Weighted cluster bounds for the ionic t–V model on a chain with hexagons and six sites per cell at n = 1/2

Spinless fermions move on an infinite one-dimensional lattice with sites A, B, C, D, E and F in each cell. Each cell's bonds, with the far end's cell offset in brackets, are of four types:
  α: A–B, A–C
  β: A–D
  γ: B–E, F–C(1)
  δ: D–F, D–E(1)
Coordination numbers are 3 for A and D, and 2 for B, C, E and F.

  H = Σ_bonds [−t T_ij + V q_i q_j] + Σ_sites ε q_i,

with T_ij = c†_i c_j + h.c. and q_i = n_i − ½. Here t = 1 and V = −0.5; ε = 1 on A, E and F; ε = −1 on B, C and D. There are n = 1/2 fermions per site, or 3 per cell, and e is the ground-state energy per site. How well do clusters of 2 to 14 sites bound e from below?

Bounds are rounded outwards (lower ones down, upper ones up), and levels are rounded down unless marked “about”; a tiny safety margin can shift even round values. Unless stated otherwise, gaps and percentages come from the printed numbers.

Single bonds. Sharing each site's terms equally among its bonds writes H as a sum of two-site operators h.
  α, 2 per cell (1 = A, 2 = B): h = −T_12 − 0.5 q_1 q_2 + (1/3) q_1 − 0.5 q_2. With N = 0 to 2 fermions the lowest levels are −1/24, −23/24 and −5/24.
  β, 1 per cell (1 = A, 2 = D): h = −T_12 − 0.5 q_1 q_2 + (1/3) q_1 − (1/3) q_2. The levels are −0.125, 0.125 − (1/3)√10 ≥ −0.9291 and −0.125.
  γ, 2 per cell (1 = B, 2 = E): h = −T_12 − 0.5 q_1 q_2 − 0.5 q_1 + 0.5 q_2. The levels are −0.125, 0.125 − 0.5√5 ≥ −0.9931 and −0.125.
  δ, 2 per cell (1 = D, 2 = F): h = −T_12 − 0.5 q_1 q_2 − (1/3) q_1 + 0.5 q_2. The levels are −5/24, −23/24 and −1/24.
The minima add, so e ≥ [2 × (−0.9584) − 0.9291 + 2 × (−0.9931) + 2 × (−0.9584)]/6 ≥ −1.1249.

Upper bounds come from trial states. Uncorrelated sites, filled at random so as to minimize just the on-site terms, have energy −17/48. A Hartree–Fock state with about equal densities on equivalent sites gives e ≤ −0.793830. A matrix-product state of bond dimension 16 gives e ≤ −0.794814. A gap is the distance from a lower bound to −0.794814, relative to the energy −17/48 + 0.794814 ≈ 0.440647 gained over the uncorrelated sites.

Anderson's clusters. Averaging a ground state over the lattice's symmetries keeps its energy and gives equivalent terms equal means. The equivalent sites are B ~ C and E ~ F. So if a cluster operator h has the same total coefficient, for each type of term, as one cell of H − μ Σ q_i, then 6e = ⟨h⟩, which is at least the lowest level λ of h over all sectors of particle number. Each bound has its own best μ, and a cluster's means refer to a mixture of the lowest states of h with the right density. Several clusters (I, II, …) may share h, and then their λ add. In equal sharing, each of them counts once for every symmetric copy that it has per cell. The table gives the lower bound on e when each total is shared equally, and when the shares are optimized. Sites are named by position, so B1 is site B of cell 1.
row | sites | shape | bonds | largest sector | equal weights | optimized | gap | seconds
(a) | A0 B0 E0; A0 D0 F0; A0 B0 C0 | path; path; path | 1α 1γ; 1β 1δ; 2α | 3 | −0.940544 | −0.890846 | 22% | 0.1
(b) | A0 B0 E0; A0 D0 F0; D0 F0 C1 | path; path; path | 1α 1γ; 1β 1δ; 1γ 1δ | 3 | −0.955753 | −0.883127 | 20% | 0.1
(c) | D0 F0 A1 C1; A0 B0 C0 D0; A0 D0 F0 E1 | path; star; star | 1α 1γ 1δ; 2α 1β; 1β 2δ | 6 | −0.914093 | −0.827415 | 7.4% | 0.1
(d) | A0 D0 F0 A1 C1; A0 B0 C0 D0 E0; D0 F0 B1 C1 E1 | path; tree; path | 1α 1β 1γ 1δ; 2α 1β 1γ; 2γ 2δ | 10 | −0.894149 | −0.820708 | 5.9% | 0.2
(e) | A0 D0 F0 A1 C1; A0 B0 C0 D0 E0; A0 D0 F0 B1 E1 | path; tree; tree | 1α 1β 1γ 1δ; 2α 1β 1γ; 1β 1γ 2δ | 10 | −0.891705 | −0.821914 | 6.2% | 0.2
(f) | A0 D0 F0 A1 B1 E1; F0 A1 B1 C1 D1 E1 | tree; tree | 1α 1β 1γ 2δ; 2α 1β 2γ | 20 | −0.838335 | −0.806664 | 2.7% | 0.2
(g) | A0 D0 F0 A1 B1 C1 E1; D0 F0 A1 B1 C1 D1 E1 | 6-ring, one dangling site; 6-ring, one dangling site | 2α 1β 2γ 2δ; 2α 1β 2γ 2δ | 35 | −0.839027 | −0.802230 | 1.7% | 0.1
(h) | A0 D0 F0 A1 B1 C1 D1 E1 | 6-ring, two dangling sites | 2α 2β 2γ 2δ | 70 | −0.835654 | −0.802216 | 1.7% | <0.1
(i) | A0 B0 C0 D0 F0 A1 B1 C1 E1 | 6-ring, three dangling sites | 4α 1β 2γ 2δ | 126 | −0.817965 | −0.803263 | 1.9% | 0.2
(j) | A0 B0 C0 D0 E0 F0 A1 B1 C1 E1 | 6-ring, four dangling sites | 4α 1β 3γ 2δ | 252 | −0.823421 | −0.802643 | 1.8% | 0.4
(k) | A0 B0 C0 D0 F0 A1 B1 C1 D1 E1 | 6-ring, four dangling sites | 4α 2β 2γ 2δ | 252 | −0.808972 | −0.797244 | 0.55% | 0.3
(l) | D0 F0 A1 B1 C1 D1 E1 F1 A2 B2 C2 E2 | two 6-rings | 4α 1β 4γ 4δ | 924 | −0.820372 | −0.796981 | 0.49% | 0.8
(m) | A0 D0 F0 A1 B1 C1 D1 E1 F1 A2 B2 C2 D2 E2 | two 6-rings, two dangling sites | 4α 3β 4γ 4δ | 3432 | −0.820906 | −0.795647 | 0.19% | 3
With equal weights (g), (j), (l) and (m) each lose to some smaller cluster. Optimized, (f) with 6 sites beats every equal-weight row.

Number the sites as listed, from 1. Row (a) has bonds α 12, γ 23 in I, β 12, δ 23 in II and α 12 13 in III. Its optimized weights, at μ = 0.67, round to
  h on I = −2 T_12 − 2 T_23 − q_1 q_2 − q_2 q_3 + 0.29 q_1 − 3.34 q_2 + 0.24 q_3.
  h on II = −T_12 − 2 T_23 − 0.5 q_1 q_2 − q_2 q_3 + 0.04 q_1 − 1.67 q_2 + 0.42 q_3.
  h on III = 0, so it is unused.
With 0, 1, 2, … fermions the lowest levels are about 0.90, −3.109, −3.113, −1.91 on I; 0.23, −2.235, −2.236, −0.98 on II; 0.000, 0.000, 0.000, 0.000 on III. The proved minima give e ≥ [−3.112520 − 2.236038 − 0.000001]/6 ≥ −0.891427. A separate certificate, not shown, has less rounded coefficients, and its own minima over all particle numbers give −0.890846.

Row (c) has bonds α 34, γ 24, δ 12 in I, α 12 13, β 14 in II and β 12, δ 23 24 in III. Its optimized weights, at μ = 0, round to
  h on I = −0.91 T_34 − 2 T_24 − 0.91 T_12 − 0.59 q_3 q_4 − q_2 q_4 − 0.59 q_1 q_2 + 0.1 q_3 − 1.9 q_4 − 0.1 q_1 + 1.9 q_2.
  h on II = −1.09(T_12 + T_13)/2 − 0.5 T_14 − 0.41(q_1 q_2 + q_1 q_3)/2 − 0.25 q_1 q_4 + 0.85 q_1 − 0.1(q_2 + q_3)/2 − 0.05 q_4.
  h on III = −0.5 T_12 − 1.09(T_23 + T_24)/2 − 0.25 q_1 q_2 − 0.41(q_2 q_3 + q_2 q_4)/2 + 0.05 q_1 − 0.85 q_2 + 0.1(q_3 + q_4)/2.
The levels are about −0.55, −2.82, −3.017, −2.82, −0.55 on I; −0.52, −0.972, −0.972, −0.975, 0.18 on II; 0.18, −0.975, −0.972, −0.972, −0.52 on III. The proved minima give e ≥ [−3.016502 − 0.974917 − 0.974917]/6 ≥ −0.827723. A separate certificate with less rounded coefficients gives −0.827415.

Row (f) has bonds α 45, β 12, γ 56, δ 23 26 in I and α 23 24, β 25, γ 14 36 in II. Its optimized weights, at μ = 0.202, round to
  h on I = −1.157 T_45 − 0.611 T_12 − 1.949 T_56 − 0.598 T_23 − 1.402 T_26 − 0.663 q_4 q_5 − 0.326 q_1 q_2 − 0.843 q_5 q_6 − 0.202 q_2 q_3 − 0.798 q_2 q_6 + 0.071 q_1 − 0.016 q_4 − 2.272 q_5 − 1.161 q_2 + 0.048 q_3 + 1.505 q_6.
  h on II = −0.843(T_23 + T_24)/2 − 0.389 T_25 − 0.051(T_14 + T_36)/2 − 0.337(q_2 q_3 + q_2 q_4)/2 − 0.174 q_2 q_5 − 0.157(q_1 q_4 + q_3 q_6)/2 + 0.743 q_2 − 0.132(q_3 + q_4)/2 − 0.041 q_5 + 0.043(q_1 + q_6)/2.
The levels are about 0.20, −2.64, −4.037, −4.037, −4.037, −3.69, −1.62 on I; −0.47, −0.802, −0.802, −0.803, −0.803, −0.803, 0.14 on II. The proved minima give e ≥ [−4.037202 − 0.803370]/6 = −0.806762. A separate certificate with less rounded coefficients gives −0.806664.

Row (g) has bonds α 45 46, β 12, γ 36 57, δ 23 27 in I and α 34 35, β 36, γ 25 47, δ 12 17 in II. In its certificate, at μ = 0, h is the sum over rows of the coefficient times the average of the operators.
operators | equal share | mean at equal shares (uncertified) | optimized coefficient, rounded
T_ij on α bonds, total −2:
  I: T_45, T_46 | 1/2 | 0.59 | −0.47
  II: T_34, T_35 | 1/2 | 0.50 | −1.53
T_ij on β bonds, total −1:
  I: T_12 | 1/2 | 0.61 | −0.5
  II: T_36 | 1/2 | 0.61 | −0.5
T_ij on γ bonds, total −2:
  I: T_36, T_57 | 1/2 | 0.56 | −1
  II: T_25, T_47 | 1/2 | 0.56 | −1
T_ij on δ bonds, total −2:
  I: T_23, T_27 | 1/2 | 0.50 | −1.52
  II: T_12, T_17 | 1/2 | 0.59 | −0.48
q_i q_j on α bonds, total −1:
  I: q_4 q_5, q_4 q_6 | 1/2 | −0.15 | −0.29
  II: q_3 q_4, q_3 q_5 | 1/2 | −0.10 | −0.71
q_i q_j on β bonds, total −0.5:
  I: q_1 q_2 | 1/2 | −0.15 | −0.25
  II: q_3 q_6 | 1/2 | −0.15 | −0.25
q_i q_j on γ bonds, total −1:
  I: q_3 q_6, q_5 q_7 | 1/2 | −0.15 | −0.51
  II: q_2 q_5, q_4 q_7 | 1/2 | −0.15 | −0.49
q_i q_j on δ bonds, total −1:
  I: q_2 q_3, q_2 q_7 | 1/2 | −0.10 | −0.7
  II: q_1 q_2, q_1 q_7 | 1/2 | −0.15 | −0.3
q_i on A, total 1:
  I: q_1 | 1/3 | −0.36 | 0.01
  I: q_4 | 1/3 | −0.24 | 0.04
  II: q_3 | 1/3 | −0.15 | 0.95
q_i on B and C, total −2:
  I: q_5, q_6 | 1/2 | 0.26 | −0.91
  II: q_4, q_5 | 1/2 | 0.29 | −1.09
q_i on D, total −1:
  I: q_2 | 1/3 | 0.15 | −0.94
  II: q_1 | 1/3 | 0.24 | −0.05
  II: q_6 | 1/3 | 0.36 | −0.01
q_i on E and F, total 2:
  I: q_3, q_7 | 1/2 | −0.29 | 1.1
  II: q_2, q_7 | 1/2 | −0.26 | 0.9
The levels are about −0.09, −1.35, −1.87, −2.402, −2.402, −2.27, −1.74, −0.79 on I; −0.79, −1.74, −2.27, −2.410, −2.412, −1.88, −1.36, −0.09 on II. The proved minima give e ≥ [−2.401874 − 2.412254]/6 ≥ −0.802355. A separate certificate with less rounded coefficients gives −0.802230. Equal weights let ⟨q_6⟩ in II exceed ⟨q_2⟩ in I by 0.21, and the optimum brings both to about 0.22.

Reweighting (g) gains 0.036797, or 83% of its gap at equal weights. By the unrounded bounds of separate runs, reweighting only q_i gives 82% of that gain, only q_i q_j gives 24% and only T_ij gives 10%. Reweighting all but q_i gives 39%, all but q_i q_j gives over 99% and all but T_ij gives 91%.

The gap 0.007416 of (g) splits among the terms of H by the difference of their uncertified means:
term | coefficient per site | mean in the bound | in the best trial state | part of the gap
T_ij on α bonds | −1/3 | 0.51442 | 0.51508 | −0.00022
T_ij on β bonds | −1/6 | 0.48860 | 0.42356 | 0.01084
T_ij on γ bonds | −1/3 | 0.58736 | 0.57352 | 0.00461
T_ij on δ bonds | −1/3 | 0.51442 | 0.51508 | −0.00022
q_i q_j on α bonds | −1/6 | −0.12250 | −0.12924 | 0.00112
q_i q_j on β bonds | −1/12 | −0.10156 | −0.09473 | −0.00057
q_i q_j on γ bonds | −1/6 | −0.16098 | −0.16109 | 0.00002
q_i q_j on δ bonds | −1/6 | −0.12250 | −0.12924 | 0.00112
q_i on A | 1/6 | −0.21722 | −0.23216 | −0.00249
q_i on B and C | −1/3 | 0.27867 | 0.28515 | −0.00216
q_i on D | −1/6 | 0.21722 | 0.23216 | −0.00249
q_i on E and F | 1/3 | −0.27867 | −0.28515 | −0.00216
These approximate parts add up to 0.00740.

Result: −0.795647 ≤ e ≤ −0.794814, a gap of 0.19%. The lower bound comes from row (m), by a separate certificate that is not shown.